Band bottom of an orthorhombic array of antidots with space group Pbcn

A particle in the infinite continuum has H = −∇²/(4π²) + V. The cell is spanned by perpendicular vectors of lengths 1, 0.8 and 1.25. With centres in fractional coordinates, V = 15 in balls of radius 0.15 centred at (0.15, 0.15, 0.85), (0.15, 0.85, 0.35), (0.35, 0.35, 0.35), (0.35, 0.65, 0.85), (0.65, 0.35, 0.15), (0.65, 0.65, 0.65), (0.85, 0.15, 0.65) and (0.85, 0.85, 0.15); and V = 0 elsewhere. Bound its least energy E₀.

Bounds are rounded outwards (lower ones down, upper ones up), and each term in a sum's upper bound is rounded up. Percentage widths come from the printed numbers.

The balls fill f = 8×(4π/3)×0.15³ ≈ 0.1131 of the cell. So ⟨V⟩ ≈ 1.6965, its variance is σ² ≈ 22.569, and 0 ≤ E₀ ≤ 1.70. Wave vectors are listed in the reciprocal basis, so exp(2πi G·r) is periodic for integers G = (h, j, l), and |G|² = h² + 1.5625j² + 0.64l². The ground state is periodic, and every wave but the constant has kinetic energy t = |G|² ≥ 0.64. Temple's bound fails, since 0.64 doesn't exceed ⟨V⟩. Capping all those t at 0.64 lowers H to 0.64 + V minus 0.64 times the projector on the constant. So E is a lower bound if 0.64 + V − E is positive, with harmonic mean at least 0.64. At E = 0.06 that mean is 1/(0.1131/15.58 + 0.8869/0.58) ≈ 0.651.

The Fourier coefficients are V(G) = V f F S, where F = 3(sin x − x cos x)/x³ at x = 2π|G| × radius, and S is the mean of exp(−2πi G·r) over the centres. Let w sum |V(G)|² over a set of equivalent G, so that by Parseval the w total σ². Among the first shells, it vanishes for (0, 0, 1), (1, 0, 0), (0, 1, 0), (1, 0, 1) and (0, 1, 1). Off the constant, H ≥ t, so by the Schur complement any E below 0.64 with Σ w/(t − E) ≤ ⟨V⟩ − E is a lower bound. Try E = −2.26, with F and w calculated from unrounded values:

G | count | t | x | F | S | w | w/(t + 2.26) ≤
(0, 0, 2) | 2 | 2.56 | 1.51 | 0.790 | −0.309 | 0.343 | 0.072
(1, 1, 0) | 4 | 2.5625 | 1.51 | 0.790 | 0.345 | 0.858 | 0.178
(1, 1, 1) | 8 | 3.2025 | 1.69 | 0.743 | 0.385 | 1.881 | 0.345

The remaining 19.487, or 86% of σ², has t ≥ 3.56 and adds at most 3.349. The total, 3.944, is under ⟨V⟩ − E ≥ 3.956, so E₀ ≥ −2.26, which is worse than 0.06, and even than min V.

Now keep all waves below t = Λ, and write [g] for a function's matrix in them. Schur's bound subtracts ([V²] − [V]²)/(Λ − E) from [V]. Capping the kinetic energy at Λ replaces [V] by [1/(Λ + V − E)]⁻¹ − Λ + E, since a positive g is at least [1/g]⁻¹. Either way, E is a lower bound if t plus that matrix has no eigenvalue below E.

waves | Λ | Ritz (upper) | Schur | capped | width/(⟨V⟩ − E₀) | time
1 | 0.640 | 1.70 | −3.62 | 0.06 | 144% | 5 ms
15 | 2.56 | 1.32 | −2.84 | 0.25 | 94% | 6 ms
51 | 5.56 | 0.69 | −1.11 | 0.40 | 25% | 11 ms
143 | 10.9 | 0.59 | 0.36 | 0.48 | 9.7% | 36 ms
413 | 21.0 | 0.572 | 0.476 | 0.514 | 5.1% | 0.4 s
987 | 38.6 | 0.557 | 0.527 | 0.533 | 2.1% | 2.2 s

So 0.533 ≤ E₀ ≤ 0.557. The table's percentages take ⟨V⟩ − E₀ as 1.1395. From 143 waves on, the width falls about as Λ^−1.2. The Ritz state has kinetic energy 0.36, and 1.3% of its weight in the balls, which fill 11%.

Second-order perturbation theory has Σw/t ≈ 0.134 + 0.335 + 0.587, plus at most 5.474. Its energy, in [−4.84, 0.65], isn't placed on either side of E₀ by these bounds.

At other strengths:

V scaled by | ⟨V⟩ | capped, one wave | E₀ from 413 waves
−1 | −1.70 | −14.44 | [−8.85, −8.32]
0.25 | 0.42 | 0.06 | [0.272, 0.282]
1 | 1.70 | 0.06 | [0.514, 0.572]
4 | 6.79 | 0.07 | [0.65, 0.86]